Temple and Schur bounds for Mn₅ as a centred tetrahedron

Sites 1, 2, 3 are Mn⁴⁺ (s = 3/2); sites 4, 5 are Mn³⁺ (s = 2). H = Σ J Sᵢ·Sⱼ over 10 bonds (model values, cm⁻¹):
J = 80 on 3–4
J = 70 on 1–4
J = 60 on 2–4
J = 30 on 1–2, 1–3, 2–3
J = −12 on 1–5
J = −10 on 2–5, 3–5
J = 6 on 4–5
Bound E(S), the lowest energy of total spin S, and find the ground state's spin.

Bounds are rounded outwards (lower ones down, upper ones up), and the squared elements w and the terms of Schur's sum are rounded up. Errors and differences come from the printed numbers.

With S(…) summing spins, H is H₀ = 30 S₁·S₃ + 30 S(1,3)·S₂ + 70 S(1,2,3)·S₄ − 10 S(1,2,3,4)·S₅ plus V = −2 S₁·S₅ − 10 S₂·S₄ + 10 S₃·S₄ + 16 S₄·S₅. If S(1,3), S(1,2,3) and S(1,2,3,4) have spins a, b and c, H₀ has Kambe's levels ε = −20 b(b+1) + 40 c(c+1) − 5 S(S+1) − 348.75. Piece by piece,
  10 S₄·S(3,5) ≥ −10×2×(7/2 + 1) = −90
  −2 S₁·S₅ ≥ −2×(3/2)×2 = −6
  −10 S₂·S₄ ≥ −10×(3/2)×2 = −30
  6 S₄·S₅ ≥ −6×2×(2 + 1) = −36
Pairs in several pieces get their full J: 10 + 6 = 16 on 4–5. So V ≥ −90 − 6 − 30 − 36 = −162.

By Weyl, a sector's nth level is at least its nth ε − 162; ρ is this bound for n = 2. Its first Kambe state has ⟨H⟩ = η ≥ E, where each bond of V adds J × projection factors × the dot product of the groups it joins. V's squared elements w to other states follow from 6j symbols, and only nonzero ones are listed. Temple gives E ≥ η − Σw/(ρ − η) if η < ρ. The Schur complement gives E ≥ L if L < ρ and Σ w/(ε − 162 − L) ≤ η − L.

S = 9/2, 32 multiplets: (a, b, c) = (3, 9/2, 5/2) at ε = −617.5, (2, 7/2, 5/2) at −437.5, (3, 7/2, 5/2) at −437.5, (3, 9/2, 7/2) at −337.5, …
  η = −617.5 − 2×(11/21)×5 − 10×(1/3)×(−11) + 10×(1/3)×(−11) + 16×(−4/7)×5 = −28075/42, between −668.4524 and −668.4523, and ρ = −599.5.
  To (2, 7/2, 5/2) at −437.5: w = (−4×2 − 7×10)²×25/1176 < 129.34
  To (3, 7/2, 5/2) at −437.5: w = (−4×2 + 14×10 + 7×10)²×25/3528 < 289.15
  To (3, 9/2, 7/2) at −337.5: w = (−2 − 3×16)²×121/147 < 2057.9
  To (2, 7/2, 7/2) at −157.5: w = 2²×11/784 < 0.056123
  To (3, 7/2, 7/2) at −157.5: w = 2²×11/2352 < 0.018708
  Temple: E ≥ −668.4524 − 2476.464831/68.9523 ≥ −704.37.
  Schur: L = −684.5 works, as 129.34/85 + 289.15/85 + 2057.9/185 + 0.056123/365 + 0.018708/365 ≤ 1.5217 + 3.4018 + 11.1238 + 0.0002 + 0.0001 = 16.0476 ≤ 16.0476.

S = 7/2, 42 multiplets: (a, b, c) = (2, 7/2, 3/2) at ε = −592.5, (3, 7/2, 3/2) at −592.5, (3, 9/2, 5/2) at −572.5, (1, 5/2, 3/2) at −452.5, …
  η = −592.5 − 2×(18/35)×3 − 10×(3/7)×(−9) + 10×(2/7)×(−9) + 16×(−4/5)×3 = −43479/70, between −621.129 and −621.128. The lowest ε is degenerate, so Weyl's E ≥ −754.5 stands.

S = 5/2, 46 multiplets: (a, b, c) = (2, 7/2, 3/2) at ε = −557.5, (3, 7/2, 3/2) at −557.5, (1, 5/2, 1/2) at −537.5, (2, 5/2, 1/2) at −537.5, …
  η = −557.5 − 2×(18/35)×(−1/2) − 10×(3/7)×(−9) + 10×(2/7)×(−9) + 16×(−4/5)×(−1/2) = −37641/70, between −537.729 and −537.728. The lowest ε is degenerate, so Weyl's E ≥ −719.5 stands.

S = 3/2, 40 multiplets: (a, b, c) = (2, 7/2, 3/2) at ε = −532.5, (3, 7/2, 3/2) at −532.5, (1, 5/2, 1/2) at −512.5, (2, 5/2, 1/2) at −512.5, …
  η = −532.5 − 2×(18/35)×(−3) − 10×(3/7)×(−9) + 10×(2/7)×(−9) + 16×(−4/5)×(−3) = −33471/70, between −478.158 and −478.157. The lowest ε is degenerate, so Weyl's E ≥ −694.5 stands.

Diagonalization certifies −676.630 ≤ E(9/2) ≤ −676.629. Errors from that upper end, relative to η − E ≈ −668.4523 + 676.629 = 8.1767, with Schur and Ritz keeping the lowest Kambe states exactly:
  Weyl: ≥ −779.5 (1258%)
  Temple: ≥ −704.37 (339%)
  1 state: ≥ −684.5 (96.3%), ≤ −668.4523 (100%)
  3 states: ≥ −681.63 (61%), ≤ −670.31 (77%)
  7 states: ≥ −676.713 (1.0%), ≤ −676.42 (2.6%)
  11 states: ≥ −676.712 (1.0%), ≤ −676.42 (2.6%)
  18 states: ≥ −676.651 (0.27%), ≤ −676.555 (0.91%)
Second-order perturbation theory, −668.4523 − 129.34/180 − 289.15/180 − 2057.9/280 − 0.056123/460 − 0.018708/460 ≈ −678.13, is too low by 18% of η − E.

For other spins Weyl gives E(1/2) ≥ −679.5 from (2, 7/2, 3/2), E(11/2) ≥ −554.5 from (3, 9/2, 7/2), E(13/2) ≥ −259.5 from (3, 9/2, 9/2), and no less for the rest. That leaves S = 1/2, 3/2, 5/2, 7/2 and 9/2 open. With every sector diagonalized, E(9/2) ≤ −676.629 and any other spin has E ≥ −661.84, so 9/2 is lowest, by at least 14.789 cm⁻¹.